Two fermions and an impurity in a one-dimensional trap

Two identical fermions A of mass 1 and an atom B of mass 6 move on a continuous line, each in a harmonic trap with ħ = ω = 1. Pairs repel by gδ(x − x′), with g(AB) = 5. E is the second level of odd parity of the internal motion, without the centre of mass's ½.

Bounds are rounded outwards (lower ones down, upper ones up). Gaps come from the printed numbers.

In mass-scaled coordinates this is a plane oscillator, where a pair of reduced mass μ makes a δ line of strength γ = g√μ: 5√(6/7) = 4.6291 for AB. Each ordering fills a wedge of angle φ, with cos²φ = (1/2) × (6/7)/1² = 3/7 (49.107°) for AAB and cos²φ = (6/7) × (6/7)/6² = 1/49 (81.787°) for ABA. Free levels are 2, 4, 4, 6, 6, 6, 8, 8, …, and hard cores on all three pairs give 1 + 180°/49.107° in AAB, so 4 ≤ E ≤ 4.666.

In the free states with (2, 1) and (0, 3) quanta along and across AA, √π V = 2 × 4.6291 × [[116/343, 0.1818], [0.1818, 118/343]] ≈ [[3.131, 1.683], [1.683, 3.185]], with eigenvalues 1.475 and 4.841, so first order estimates 4 + 1.475/√π = 4.832, beyond even the hard-core value.

Weinstein weakens each line by letting it act on only n Hermite modes. With G their free resolvent, each negative eigenvalue of 1/γ + G(ε) is a level lifted above ε. One mode for each line lifts this level by less than 0.01.

Rayleigh–Ritz with polynomials in each wedge's polar coordinates gives upper bounds. Gaps are relative to the shift from 4, about 0.442.
n | trial functions | lower | upper | gap | time
1 | hard cores | 4.00 | 4.67 | 152% | 30 ms
2 | hard cores | 4.44 | 4.67 | 52% | 40 ms
4 | 40 | 4.442381 | 4.442452 | 0.016% | 50 ms
8 | 84 | 4.4424075 | 4.4424099 | 0.00054% | 50 ms
16 | 180 | 4.44240945 | 4.44240971 | 5.9×10⁻⁵% | 80 ms
So 4.44240945 ≤ E ≤ 4.44240971.

The same methods enclose the other low levels of this symmetry.
level | free | bounds (lower at n = 8) | all cores hard
lowest | 2 | [2.942471, 2.942482] | 1 + 180°/81.787° ≈ 3.201 in ABA
third | 4 | [4.895598, 4.895636] | 3 + 180°/81.787° ≈ 5.201 in ABA
fourth | 6 | [6.411286, 6.411297] | 3 + 180°/49.107° ≈ 6.665 in AAB
fifth | 6 | [6.857433, 6.857519] | 5 + 180°/81.787° ≈ 7.201 in ABA
sixth | 6 | [7.143336, 7.143337] | 1 + 540°/81.787° ≈ 7.603 in ABA

Scaling all couplings:
g(AB) | lower at n = 16 | upper
0.5 | 4.0801697 | 4.0801698
2.5 | 4.3095950 | 4.3095953
10 | 4.5415225 | 4.5415228
50 | 4.6388866 | 4.6388869